Vibrational levels v = 0 to 7 of ⁹Be³²S⁻

The ²Σ⁺ state of ⁹Be³²S⁻, not rotating and with electron spin ignored, is modelled in cm⁻¹ on the whole line by

H = −5.395 d²/dx² + V, V = 34740y² + 500y³ + 800y⁴ − 300y⁵ + 700y⁶, y = 1 − e⁻ˣ < 1.

Here x = 1.5(r − 1.833) for a bond length r in Å, and the reduced mass 7.0305 u gives the kinetic coefficient K = 5.395. V was fitted to CCSD(T)/def2-TZVPPD energies from 1.56 to 2.25 Å (rms error 1 cm⁻¹ about its unrounded minimum) and made to keep a single well outside that range; the rounded numbers define H.

Enclose the eigenvalues E₀ < … < E₇. Could a single Morse curve have these 8 levels? All claims are about this model, not about experiment.

Bounds, including derived ones and any figure marked "at least", are rounded outwards (lower ones down, upper ones up). Unless stated otherwise, widths and differences come from the printed numbers.

A lower bound on E₇ from a trial function needs one on E₈ first. The Morse curve M = 34900(y + 0.0008)² − 14 lies under V, since V − M ≈ 13.98 − 55.84y − 160y² + 500y³ + 800y⁴ − 300y⁵ + 700y⁶ is never negative for y ≤ 1 (Sturm's theorem). Its levels, 868.5318(v + ½) − 5.395(v + ½)² − 14, are lower bounds by the min–max principle: E₀ ≥ 418.9, E₁ ≥ 1276.6, E₂ ≥ 2123.6, E₃ ≥ 2959.7, E₄ ≥ 3785.1, E₅ ≥ 4599.7, E₆ ≥ 5403.5, E₇ ≥ 6196.5 and E₈ ≥ 6978.7.

As trial functions take φ_v = exp(−(80.01 − v)x − 80.45e⁻ˣ) L_v^(160.02 − 2v)(160.9e⁻ˣ), with L a Laguerre polynomial. They are the eigenfunctions of a Morse curve close to 34918(y + 0.000746)², and their mean energies ε and variances σ² are rational. Kato's inequalities, ε − σ²/(β − ε) ≤ E_v ≤ ε + σ²/(ε − α) for E_(v−1) ≤ α < ε < β ≤ E_(v+1), pass each level's best bound so far to its neighbour. Going down, the first step is 6207.5683 − 56.14/(6978.7 − 6207.5683) for E₇. Going up from E₀ ≤ 431.704, the first step is 1287.3595 + 32.38/855.6555 for E₁.

v | ε | σ² | lower | upper
0 | 431.7036 | 13.58 | 431.687 | 431.704
1 | 1287.3595 | 32.38 | 1287.321 | 1287.398
2 | 2132.8335 | 38.70 | 2132.787 | 2132.880
3 | 2968.1285 | 36.61 | 2968.084 | 2968.173
4 | 3793.2474 | 31.04 | 3793.209 | 3793.286
5 | 4608.1925 | 27.80 | 4608.157 | 4608.227
6 | 5412.9656 | 33.60 | 5412.923 | 5413.008
7 | 6207.5683 | 56.14 | 6207.495 | 6207.639

Lehmann's method uses all functions at once: if (H − λ)(H − 6978.7) is negative on a j-dimensional space, at least j levels lie between λ and 6978.7, and as at most 8 lie below that, E_(8−j) > λ. Take exp(−(73.01 + k)x − 80.45e⁻ˣ) for k = 0, …, N − 1, which span φ₀ to φ₇ at N = 8. With Ritz values from above, the widths for some of the levels, in parts per million of the fundamental (855.7 cm⁻¹), are as follows. The first row is the table above, and the others are taken before rounding. Only the first row's time includes optimizing the exponents.

functions | E₀ | E₁ | E₃ | E₅ | E₆ | E₇ | time
one each | 20 | 90 | 100 | 82 | 99 | 170 | 800 ms
N = 8 | <0.001 | <0.001 | 0.024 | 8.2 | 18 | 64 | 10 ms
N = 12 | <0.001 | <0.001 | <0.001 | <0.001 | 0.0044 | 1.2 | 10 ms
N = 16 | <0.001 | <0.001 | <0.001 | <0.001 | <0.001 | <0.001 | 20 ms

For v = 3, 4 and 5, ε is provably below E_v (by up to 0.0034), so the mean alone would have been a false upper bound. The best of these enclosures for ⁹Be³²S⁻, rounded outwards, are:

v | E_v | E_v − 2E_(v−1) + E_(v−2)
0 | [431.68858, 431.68859] | –
1 | [1287.35256, 1287.35257] | –
2 | [2132.83262, 2132.83263] | [−10.18394, −10.18390]
3 | [2968.13134, 2968.13135] | [−10.18136, −10.18132]
4 | [3793.25080, 3793.25081] | [−10.17928, −10.17924]
5 | [4608.19263, 4608.19264] | [−10.17765, −10.17761]
6 | [5412.95793, 5412.95794] | [−10.17655, −10.17651]
7 | [6207.54739, 6207.54740] | [−10.17586, −10.17582]

A Morse spectrum has equal second differences, so these levels are not one. Extrapolating it from the lowest three gives 21E₂ − 35E₁ + 15E₀ for v = 7. That lies in [6207.47377, 6207.47448], and is too low by at least 0.072 cm⁻¹.

Gaps and ratios use the printed bounds unless stated. Intermediate decimals and uncertified values are each rounded from full precision.